The head of the 1 ← 0 band of ⁷²Ge³⁵Cl⁺

For the ¹Σ⁺ state of ⁷²Ge³⁵Cl⁺, let ρ = r/(2.062 Å) > 0 be the scaled bond length and z = 1 − 1/ρ. At rotational quantum number J, in cm⁻¹,

H_J = 0.1685(−d²/dρ² + J(J + 1)/ρ²) + V, V = 397000z² − 399000z³ − 308000z⁴ − 1275000z⁵ + 20000000z⁶.

The constant B = 0.1685 belongs to the reduced mass 23.529 u. V was fitted to CCSD(T)/def2-TZVPP energies from 1.88 to 2.36 Å (rms error 1 cm⁻¹ about its unrounded minimum) and made to keep a single well outside that range; the rounded numbers define H_J.

Its eigenvalues are E(v, J), v = 0, 1, …. The R branch has lines R(J) = E(1, J + 1) − E(0, J). Find a J at which they stop rising and turn back, and prove it. All claims are about this model, not about experiment.

Bounds, including derived ones, are rounded outwards (lower ones down, upper ones up). Widths come from the rounded bounds, not all of which are printed.

An uncertified grid solution has rotational constants B₀ = 0.1681686 and B₁ = 0.1675040. With m = J + 1 the lines are then near 514.27 + 0.3356726m − 0.0006646m², highest at J ≈ 251.54. The centrifugal term −4Dm³, with D = 0.1685²/397000 = 7.15×10⁻⁸, moves this to 220.0, and the grid's own lines peak at J = 217. A proof needs opposite signs for

R(217) − R(216) = E(1, 218) − E(1, 217) − E(0, 217) + E(0, 216),
R(218) − R(217) = E(1, 219) − E(1, 218) − E(0, 218) + E(0, 217).

Upper bounds alone decide neither. Sharp lower bounds up to v = 1 need a rough one on v = 2. Sturm's theorem gives V ≥ 316000(z + 0.0035)² − 21 on z < 1. This Kratzer potential has the exact levels 316000·1.0035²·(1 − g/n²) − 21, with g = 316000/0.1685 = 1875370.92 and n = v + ½ + √(g + (J + ½)²). Hence E(2, 216) ≥ 8855 (n = 1388.949844), E(2, 217) ≥ 8924.7 (n = 1389.106350), E(2, 218) ≥ 8994.7 (n = 1389.263559) and E(2, 219) ≥ 9064.9 (n = 1389.421472).

At J = 218, the 2 functions ρ^(1494.2 + k) exp(−1460ρ), k = 0, 1, have Ritz values θ = 8123.735, 8606.072, rounded up. The residuals (H − θᵢ)φᵢ of the Ritz vectors have the Gram matrix

G ≈ [36.53, −15.40; −15.40, 141.9].

The distances to 8994.7 are d = 871.0, 388.6. Lehmann's lower bounds are the eigenvalues of the matrix form of Temple's formula,

θᵢδᵢⱼ − Gᵢⱼ/√(dᵢdⱼ) ≈ [8123.693, 0.026; 0.026, 8605.706],

namely E(0, 218) ≥ 8123.692 and E(1, 218) ≥ 8605.706.

The table's first two rows take their upper bounds from ρ^1494.2 to ρ^1495.2, times exp(−1460ρ), and each later row adds one power at either end. Widths of enclosures are relative to 2B = 0.337, the spacing of lines near the band's origin. Bounds that are not printed are kept to 7 decimals. Lehmann's times leave out optimizing the Kratzer potential and the exponents.

lower bounds | width of E(0, 218) | width of E(1, 218) | R(217) − R(216) | R(218) − R(217) | time
Kratzer | 6300% | 16900% | [−79, 79] | [−79, 79] | 200 ms
Lehmann, 2 functions | 13% | 109% | [−0.44, 0.42] | [−0.42, 0.44] | 20 ms
Lehmann, 4 functions | 0.055% | 104% | [−0.36, 0.36] | [−0.36, 0.36] | 20 ms
Lehmann, 6 functions | 0.0031% | 0.053% | [0.00051, 0.00091] | [−0.00126, −0.00088] | 30 ms
Lehmann, 8 functions | 3.0×10⁻⁵% | 0.00071% | [0.0006989, 0.0007034] | [−0.0010789, −0.0010732] | 30 ms
Lehmann, 10 functions | 3.0×10⁻⁵% | 3.0×10⁻⁵% | [0.0007012, 0.0007016] | [−0.0010761, −0.0010757] | 40 ms

Both signs are first decided with 6 functions. The last row gives

J | E(0, J) | E(1, J + 1) | R(J)
216 | [7983.3024081, 7983.3024082] | [8535.9181299, 8535.9181300] | [552.6157217, 552.6157219]
217 | [8053.3582357, 8053.3582358] | [8605.9746589, 8605.9746590] | [552.6164231, 552.6164233]
218 | [8123.7096568, 8123.7096569] | [8676.3250041, 8676.3250042] | [552.6153472, 552.6153474]

So the R branch of ⁷²Ge³⁵Cl⁺ turns back at J = 217, about 38.3 cm⁻¹ above the band's origin. The rigid estimate 251.54 is 35 lines too late, and the corrected one, 220.0, is 3 lines too late.

Gaps and ratios use the printed bounds unless stated. Intermediate decimals and uncertified values are each rounded from full precision, but the formula for the lines and both estimates of J use the printed constants.